Weighted clusters for the spin-1 Heisenberg model on the frustrated bilayer J₁–J₂ square lattice, J = (0.5, 1, 1, −0.2, 0.5)

Spins 1 sit on the infinite frustrated bilayer J₁–J₂ square lattice. Its 2D cell has two sites (A1, A2), and A1(1,0) is A1 shifted by (1,0) cells. Each cell's 17 bonds form five symmetry classes:
class 1, J₁ = 0.5: A1–A1(1,0), A1–A1(0,1), A2–A2(1,0), A2–A2(0,1) (in a layer, making separate nets)
class 2, J₂ = 1: A1–A1(1,1), A1–A1(1,−1), A2–A2(1,1), A2–A2(1,−1) (in a layer, making separate nets)
class 3, J₃ = 1: A1–A2 (rungs, making dimers)
class 4, J₄ = −0.2: A1–A2(1,0), A1–A2(−1,0), A1–A2(0,1), A1–A2(0,−1) (diagonals between the layers, making separate nets)
class 5, J₅ = 0.5: A1–A2(1,1), A1–A2(1,−1), A1–A2(−1,1), A1–A2(−1,−1) (diagonals between the layers, making separate nets)
H = Σ J Sᵢ·Sⱼ counts each bond once, with ħ = 1. Bound the ground-state energy per site, e.

Bounds are rounded outwards (lower ones down, upper ones up), and a tiny safety margin can shift even round values. Gaps and percentages come from the printed numbers.

Let c₁, c₂, c₃, c₄, c₅ be the means of ⟨S·S⟩ over each class. Then e = c₁ + 2c₂ + 0.5 c₃ − 0.4 c₄ + c₅. Adding angular momenta shows −c₄ ≥ −1 on a bond, 4c₂ ≥ −5 on a four-arm star (A1, A1(1,1), A1(1,−1), A1(−1,1), A1(−1,−1)), 4c₂ + 4c₅ ≥ −9 on an eight-arm star, 2c₂ + 2c₃ + 2c₅ ≥ −4 on a tetrahedron (A1, A2, A1(1,1), A2(1,1)) and 4c₁ + 2c₂ ≥ −4 on a tetrahedron (A1, A1(1,0), A1(0,−1), A1(1,−1)). Multiplying by 0.4, 0.125, 0.125, 0.25 and 0.25 and summing gives e ≥ −4.1500.

Any state bounds e from above. These repeat a unit along the given cell vectors, perhaps with commuting or disjoint gates on top, so that interval arithmetic can evaluate them on the infinite lattice.
optimized unit | repeated by | e ≤
four unentangled spins | (1,0) (0,2) | −2.5 + 10⁻⁶
four spins with 34 commuting gates exp(−iθSᶻSᶻ), one a bond, in local axes | (1,0) (0,2) | −2.7464
two 8-site clusters | (2,2) (2,−2) | −2.6246
two 10-site clusters joined by six 3-site and one 2-site gate | (3,2) (2,−2) | −2.7053

For Anderson's cluster bound, spread one cell's total couplings, 2 for c₁, 4 for c₂, 1 for c₃, −0.8 for c₄ and 2 for c₅, over the matching terms in a cluster, to make an operator W. Averaged over its symmetry copies, ⟨W⟩ = 2e in the ground state, so e ≥ λ/2 for its lowest eigenvalue λ. The weights can be tuned, and other terms added with weights that cancel over equivalent places, since neither changes that average. These are five of 38 clusters tried with tuned weights, each the best trade-off of bound and simplicity in its size range, except IV, picked as a weaker contrast:
I, a 5-site simplex: A1, A2, A2(1,0), A2(0,−1), A2(1,−1)
II, a 5-site simplex with one of its 27 neighbours: A1, A2, A2(1,0), A2(0,−1), A2(1,−1), A2(2,−2)
III, a 6-site simplex with two of its 26 neighbours: A1, A2, A2(1,0), A2(0,−1), A1(1,−1), A2(1,−1), A2(−1,1), A2(2,−2)
IV, an 8-site simplex: A1, A2, A1(1,0), A1(0,−1), A2(1,0), A2(0,−1), A1(1,−1), A2(1,−1)
V, A1 with nine of its 17 neighbours: A1, A2, A1(1,0), A1(−1,0), A1(0,1), A1(0,−1), A1(1,1), A1(1,−1), A1(−1,1), A1(−1,−1)

The table has certified lower bounds on e, with the number of free weights in brackets. The gap is from a row's best bound to the best trial state's energy, relative to that energy's magnitude, 2.7464.
cluster | sites | bonds by class | equal weights | tuned weights | added pair terms | added four-site terms | gap | seconds
I | 5 | 4+2+1+2+1 | −4.5001 | −4.2469 (2) | −4.2452 (4) | none free | 55% | 0.1
II | 6 | 4+3+1+2+1 | −4.1624 | −3.7707 (3) | −3.7328 (6) | none free | 36% | 0.1
III | 8 | 4+5+2+4+4 | −3.8592 | −3.5695 (4) | −3.5618 (8) | −3.5601 (9) | 30% | 0.5
IV | 8 | 8+4+4+8+4 | −4.2314 | none free | none free | none free | 54% | 0.1
V | 10 | 12+8+1+4+4 | −3.5064 | −3.2943 (2) | −3.2934 (6) | not run | 20% | 7
On V, tuned weights close 28% of the gap from −3.5064 and added pair terms 0.12%. The 6 sites of II beat the 8 of IV by 0.4986.

Number the sites of V from 1 to 10. Each row's terms share its weight evenly.
for | terms | equal weight | mean in a ground state of that W | tuned weight
c₁ | 1–3, 1–4, 1–5, 1–6 | 2/3 | −0.001 | 1.39
c₁ | 3–7, 3–8, 4–9, 4–10, 5–7, 5–9, 6–8, 6–10 | 4/3 | −0.018 | 0.61
c₂ | 1–7, 1–8, 1–9, 1–10 | 2 | −1.249 | 3.66
c₂ | 3–5, 3–6, 4–5, 4–6 | 2 | −1.496 | 0.34
c₃ | 1–2 | 1 | 1.000 | 1
c₄ | 2–3, 2–4, 2–5, 2–6 | −0.8 | −0.001 | −0.8
c₅ | 2–7, 2–8, 2–9, 2–10 | 2 | −1.249 | 2
Equal weights let c₂ be −1.496 on 3–5 but −1.249 on the equivalent 1–7. Tuning gives these two terms the weights 0.085 and 0.92, and both means become −1.220 in a mixture of the tuned W's lowest states. For total Sᶻ = 0, 1, 2, 3, 4, W's lowest levels are −6.5895, −6.5895, −6.5895, −6.5866, −6.5542, and no other sector goes below the least of them. With these rounded weights, interval Cholesky factorization proves W ≥ −6.5895, so e ≥ −3.2948. The table's −3.2943 comes from a separate certificate, with the weights tuned to seven decimals.

The best lower bound is the table's entry for V with added pair terms, whose certificate isn't printed. So −3.2934 ≤ e ≤ −2.7464, which is 0.2464 to 0.7934 below the unentangled state's −2.5.
uncertified mean | optimum of cluster V | best trial state | difference × coefficient in e
c₁ | −0.0474 | −0.0285 | 0.0189
c₂ | −1.2205 | −1.1018 | 0.2374
c₃ | 0.8886 | 0.9572 | 0.0343
c₄ | 0.1061 | 0.0209 | 0.0341
c₅ | −1.2068 | −0.9845 | 0.2223
The last column adds up to 0.5470, which is cluster V's gap.

Retuning cluster III, without added terms, at other values of J₁ gives these bounds, beside some of its uncertified means:
J₁ | e ≥ | c₁
−0.1 | −3.5154 | −0.01
0.1 | −3.5236 | −0.03
0.3 | −3.5407 | −0.06
0.7 | −3.6140 | −0.14
0.9 | −3.6801 | −0.20
1.3 | −3.9214 | −0.44
Used as a trial state at another J₁, the original ground state has energy e + (2c₁)(J₁ − 0.5), which can't be below that row's bound. Since e ≤ −2.7464, J₁ = 1.3 gives c₁ ≥ (−3.9214 + 2.7464)/1.6 ≥ −0.735 and J₁ = −0.1 gives c₁ ≤ (−3.5154 + 2.7464)/(−1.2) ≤ 0.641.